Freezing one spin at a time: a lower bound for a C₁₂H₁₂ dication with one hexagon in the Hubbard model

The neutral parent is C₁₂H₁₂, with the SMILES C=CC=C1C=CC(=CC=C)C=C1. Its 12 carbons, numbered in that order, have one π orbital each, and the 12 bonds are 1–2–…–10, 11–12, 4–12 and 7–11. The Hamiltonian is H = −t Σ hᵢⱼ + U Σ nᵢ↑nᵢ↓, where hᵢⱼ = Σσ (c†ᵢσ cⱼσ + h.c.) hops along a bond. Here t = 1 and U = 2, so energies are in units of t.

We bound E₀, the lowest energy of this finite lattice model with 10 π electrons, from below using only 12×12 matrices.

Bounds are rounded outwards (lower ones down, upper ones up), unless marked “about”. Gaps and percentages come from the printed numbers.

The Hückel levels are ±2.228, ±1.775, ±1.360, ±1 (twice) and ±0.186, so 10 free electrons close a shell below a gap of 0.814. Minimizing the one-body part and the interaction separately gives about −14.73. From above, the best determinant found gives −10.461 and a Lanczos vector of spin 0 over 627,264 determinants gives E₀ ≤ −11.197, a correlation energy of 0.736.

Every multiplet has a state with five electrons of each spin. Write H = H↑ + H↓, where H↑ has the up spins' one-body terms and half of the interaction. The down electrons don't move in H↑ (a Falicov–Kimball model), so its minimum is found by freezing them on five atoms, raising those by 1, and filling the lowest five levels. H↓ has the same minimum. There are 792 patterns, in 242 symmetry classes, and all were bounded in interval arithmetic in 0.01 s. These are the lowest eight and the highest two. A bond is cut if just one of its ends holds a frozen electron.

frozen on | equivalent patterns | bonds cut | moving electrons there | energy ≥
{1, 3, 5, 8, 10} | 4 | 8 | 1.07 | −6.0062
{1, 3, 4, 8, 10} | 2 | 7 | 1.12 | −5.9656
{1, 3, 6, 10, 11} | 2 | 8 | 1.10 | −5.9238
{1, 6, 8, 10, 11} | 2 | 8 | 1.11 | −5.9179
{1, 3, 6, 8, 11} | 2 | 9 | 1.13 | −5.9063
{1, 3, 4, 6, 10} | 4 | 7 | 1.14 | −5.8887
{1, 3, 5, 7, 10} | 4 | 9 | 1.15 | −5.8884
{3, 6, 8, 10, 11} | 2 | 9 | 1.15 | −5.8862
{2, 5, 6, 11, 12} | 2 | 6 | not unique | −5.2739
{4, 5, 6, 11, 12} | 2 | 3 | not unique | −5.2237

With {1, 3, 5, 8, 10} frozen, the filled levels are −2.047, −1.444, −1, −0.835 and −0.680, and the next is 0.476. Before rounding, the filled levels add up to the table's first energy, so E₀ ≥ 2×(−6.0062) = −12.0124. That closes 77% of the distance from −14.73 to the upper bound and leaves 111% of the correlation energy.

Nothing yet makes the frozen and the moving electrons share one density, as the two spins do at Sᶻ = 0 in any multiplet. Adding Σ wᵢ(nᵢ↑ − nᵢ↓) to H↑ and subtracting it from H↓ leaves H unchanged, and keeps the halves mirror images. A moving electron now pays wᵢ and a frozen one −wᵢ. The table gives mean densities per spin and atom for the pattern above, each rounded on its own, and tuned values of w, with w₁ = 0.

equivalent atoms | frozen | moving | trial state | w
1, 10 | 1 | 0.18 | 0.37 | 0
2, 9 | 0 | 0.66 | 0.44 | 0.13
3, 8 | 1 | 0.22 | 0.34 | 0.03
4, 7 | 0 | 0.53 | 0.45 | 0.13
5, 6, 11, 12 | 1/4 | 0.46 | 0.45 | 0.1

lowest patterns now | bonds cut | filled levels' sum ≥ | Σw over the pattern | energy ≥
{1, 4, 6, 8, 11} | 10 | −5.3333 | 0.36 | −5.6933
{1, 4, 6, 9, 11} | 10 | −5.2279 | 0.46 | −5.6879
{3, 4, 6, 8, 11} | 9 | −5.2978 | 0.39 | −5.6878
{1, 2, 4, 6, 9} | 8 | −5.1974 | 0.49 | −5.6874
{3, 6, 8, 9, 11} | 8 | −5.2959 | 0.39 | −5.6859
{1, 4, 6, 8, 9} | 8 | −5.2956 | 0.39 | −5.6856

So E₀ ≥ 2×(−5.6933) = −11.3866, and the gap shrinks by 77%, to 26% of the correlation energy. For other U and electron numbers N the same steps give:

U | N | a lowest pattern at w = 0 | bonds cut | E₀ ≥ | with tuned w | E₀ ≤ (determinant)
−4 | 10 | {2, 4, 6, 9, 11} | 11 | −27.705 | −27.361 | −25.266
0.5 | 10 | {1, 3, 5, 8, 10} | 8 | −13.929 | −13.726 | −13.652
4 | 10 | {1, 3, 5, 8, 10} | 8 | −10.298 | −9.508 | −7.221
8 | 10 | {1, 2, 6, 8, 10} | 6 | −8.482 | −7.926 | −4.992
16 | 10 | {1, 2, 5, 9, 10} | 4 | −7.475 | −7.063 | −4.203
2 | 8 | {1, 2, 3, 10} | 2 | −11.504 | −11.182 | −10.249
2 | 12 | {2, 4, 6, 8, 10, 11} | 12 | −10.693 | −10.693 | −9.312